One electron on the bare nuclei of C₂H₆FNO (SMILES CNC(O)F)

The 11 nuclei of C₂H₆FNO are fixed by this idealized Z-matrix, in bohr and degrees:
C1
N2 C1 2.75
C3 N2 2.7 C1 111
O4 C3 2.65 N2 108 C1 180
F5 C3 2.55 N2 109 C1 65
H6 C1 2.05 N2 109 C3 180
H7 C1 2.05 N2 112 C3 60
H8 C1 2.05 N2 111 C3 −65
H9 N2 1.9 C1 110 H6 60
H10 C3 2.05 N2 114 C1 −55
H11 O4 1.85 C3 101 N2 −65
One nonrelativistic electron in ℝ³ has H = −½Δ − Σ Zᵢ/rᵢ in atomic units. We enclose the deepest levels of this ion, C₂H₆FNO⁴¹⁺.

Bounds are rounded outwards (lower ones down, upper ones up). Percentages come from the printed numbers.

Near a nucleus Z, the other 10 attract by Φ + U₁ + U₂ + …, where the multipole Uₗ has the angular mean square (Mₗrˡ)²/(2l+1), so M₁ is the field. Its 1s level should be near e = −Z²/2 − Φ. Distances are shown rounded, but all sums use them unrounded.
C1: Φ = 7/2.75 + 6/4.49 + 8/6.80 + 9/5.25 + 3×1/2.05 + 1/3.84 + 1/5.001 + 1/7.06 ≈ 8.838, so e ≈ −26.838. The fields, 0.93 from N2, 0.33 from F5, 0.30 from C3, 0.24 from H6 and 6 more, combine to M₁ = 1.45; M₂ = 0.321 and M₃ = 0.225.
N2: Φ = 6/2.75 + 6/2.7 + 8/4.33 + 9/4.27 + 1/3.93 + 2×1/3.999 + 1/3.98 + 1/1.9 + 1/4.55 ≈ 10.110, so e ≈ −34.610. The fields, 0.82 from C3, 0.79 from C1, 0.49 from F5, 0.43 from O4 and 6 more, combine to M₁ = 1.37; M₂ = 0.432 and M₃ = 0.237.
C3: Φ = 6/4.49 + 7/2.7 + 8/2.65 + 9/2.55 + 1/6.25 + 1/5.03 + 1/5.08 + 1/3.76 + 1/2.05 + 1/3.51 ≈ 12.071, so e ≈ −30.071. The fields, 1.4 from F5, 1.1 from O4, 0.96 from N2, 0.30 from C1 and 6 more, combine to M₁ = 1.14; M₂ = 0.344 and M₃ = 0.427.
O4: Φ = 6/6.80 + 7/4.33 + 6/2.65 + 9/4.16 + 1/8.25 + 1/7.46 + 1/7.47 + 1/4.68 + 1/3.91 + 1/1.85 ≈ 8.327, so e ≈ −40.327. The fields, 0.85 from C3, 0.52 from F5, 0.37 from N2, 0.29 from H11 and 6 more, combine to M₁ = 1.86; M₂ = 0.399 and M₃ = 0.169.
F5: Φ = 6/5.25 + 7/4.27 + 6/2.55 + 8/4.16 + 1/7.07 + 1/6.06 + 1/4.77 + 1/5.90 + 1/3.72 + 1/4.20 ≈ 8.249, so e ≈ −48.749. The fields, 0.92 from C3, 0.46 from O4, 0.38 from N2, 0.22 from C1 and 6 more, combine to M₁ = 1.89; M₂ = 0.470 and M₃ = 0.144.

Cutting space into disjoint balls and their exterior, with Neumann conditions, lowers every level. For a nucleus alone in a ball of radius d, the slopes of hydrogen's regular s and p solutions at Zd give floors, in units of Z²: F (d = 1.1) has its first two levels above −0.501×81 and −0.142×81; O (d = 0.9) has its first two levels above −0.501×64 and −0.167×64; N (d = 0.8) has its first two levels above −0.503×49 and −0.181×49; C (d = 0.8) has its first two levels above −0.509×36 and −0.193×36; H (d = 0.5) has no level under −3.056. In C3's ball the others attract by at most Σ Z/(distance − 0.8) ≈ 6/3.69 + 7/1.9 + 8/1.85 + 9/1.75 + 1/5.45 + 1/4.23 + 1/4.28 + 1/2.96 + 1/1.25 + 1/2.71, which rounds up to 17.0. The exterior's potential is harmonic, so it is lowest on some ball's surface. For each ball, here are that attraction, the floors under its first two levels, and the floor under the potential on its surface.
ball | others | first | second | surface
C1 | 11.7 | −30.1 | −18.7 | −19.2
N2 | 13.6 | −38.3 | −22.5 | −22.4
C3 | 17.0 | −35.4 | −24.0 | −24.5
O4 | 11.4 | −43.5 | −22.1 | −20.3
F5 | 12.0 | −52.6 | −23.6 | −20.2
H11 (the worst H) | 13.9 | −17.0 | – | −15.9
So at most 5 levels lie under ρ = −24.5, set by C3's surface, and the ground energy is at least −52.6, against −882 for the united atom.

With that count, Temple's lower bound lies about σ²/(−24.5 − e) under the energy of a trial function with variance σ². A plain 1s has σ² ≈ M₁²/Z² + 9M₂²/2Z⁴ + 45M₃²/Z⁶. The factor 1 + Σ Uₗ(1/(lZ²) + r/((l+1)Z)), over l ≤ L, cancels those multipoles and gains about 9M₁²/4Z⁴ + 15M₂²/2Z⁶ + 525M₃²/8Z⁸.
C1: σ² ≈ 1.45²/36 + 0.321²/288 + 0.225²/1037 ≈ 0.059, and with every remainder bounded it is at most 0.060, costing 0.060/2.34 = 0.026. Polarizing gains 0.0037 + 1.7×10⁻⁵ + 2.0×10⁻⁶, and leaves σ² ≤ 0.00084, 0.00021, 0.00015 for L = 1, 2, 3.
N2: σ² ≈ 1.37²/49 + 0.432²/534 + 0.237²/2614 ≈ 0.039, and with every remainder bounded it is at most 0.039, costing 0.039/10.1 = 0.0039. Polarizing gains 0.0018 + 1.2×10⁻⁵ + 6.4×10⁻⁷, and leaves σ² ≤ 0.00045, 5.6×10⁻⁵, 2.9×10⁻⁵ for L = 1, 2, 3.
C3: σ² ≈ 1.14²/36 + 0.344²/288 + 0.427²/1037 ≈ 0.037, and with every remainder bounded it is at most 0.037, costing 0.037/5.57 = 0.0066. Polarizing gains 0.0023 + 1.9×10⁻⁵ + 7.1×10⁻⁶, and leaves σ² ≤ 0.00059, 0.00029, 7.3×10⁻⁵ for L = 1, 2, 3.
O4: σ² ≈ 1.86²/64 + 0.399²/910 + 0.169²/5825 ≈ 0.054, and with every remainder bounded it is at most 0.055, costing 0.055/15.8 = 0.0035. Polarizing gains 0.0019 + 4.6×10⁻⁶ + 1.1×10⁻⁷, and leaves σ² ≤ 0.00029, 3.5×10⁻⁵, 2.9×10⁻⁵ for L = 1, 2, 3.
F5: σ² ≈ 1.89²/81 + 0.470²/1458 + 0.144²/11810 ≈ 0.044, and with every remainder bounded it is at most 0.045, costing 0.045/24.2 = 0.0019. Polarizing gains 0.0012 + 3.1×10⁻⁶ + 3.2×10⁻⁸, and leaves σ² ≤ 0.00022, 1.4×10⁻⁵, 1.2×10⁻⁵ for L = 1, 2, 3.

Lehmann's method treats the 5 functions together: if (H−λ)(H−ρ) is negative on the span of m of them, m levels lie between λ and ρ. Terms between sites are bounded by Cauchy–Schwarz. This and Ritz's upper bounds take 0.7 s of interval arithmetic. The table has each level's enclosure without polarization, its widths before rounding as L grows, and the best enclosure.
level | near | L=0 | widths at L=1, 2, 3 | best | width/Φ
1 | F5 | [−48.7512, −48.7492] | 9×10⁻⁶, 5×10⁻⁷, 4×10⁻⁷ | [−48.7505109, −48.7505104] | 6×10⁻⁶%
2 | O4 | [−40.3307, −40.3272] | 2×10⁻⁵, 2×10⁻⁶, 2×10⁻⁶ | [−40.329149, −40.329146] | 4×10⁻⁵%
3 | N2 | [−34.6139, −34.6100] | 4×10⁻⁵, 5×10⁻⁶, 2×10⁻⁶ | [−34.611798, −34.611795] | 3×10⁻⁵%
4 | C3 | [−30.0778, −30.0711] | 0.0001, 5×10⁻⁵, 1×10⁻⁵ | [−30.07339, −30.07337] | 0.0002%
5 | C1 | [−26.864, −26.838] | 0.0004, 8×10⁻⁵, 6×10⁻⁵ | [−26.84205, −26.84199] | 0.0007%

The C levels spread over at least 3.23, from C3 up to C1. To more digits C1's e is in [−26.8382892, −26.8382891], so level 5 lies between 0.00370 and 0.00377 below it. The balls' −52.6 was 7.9% too low.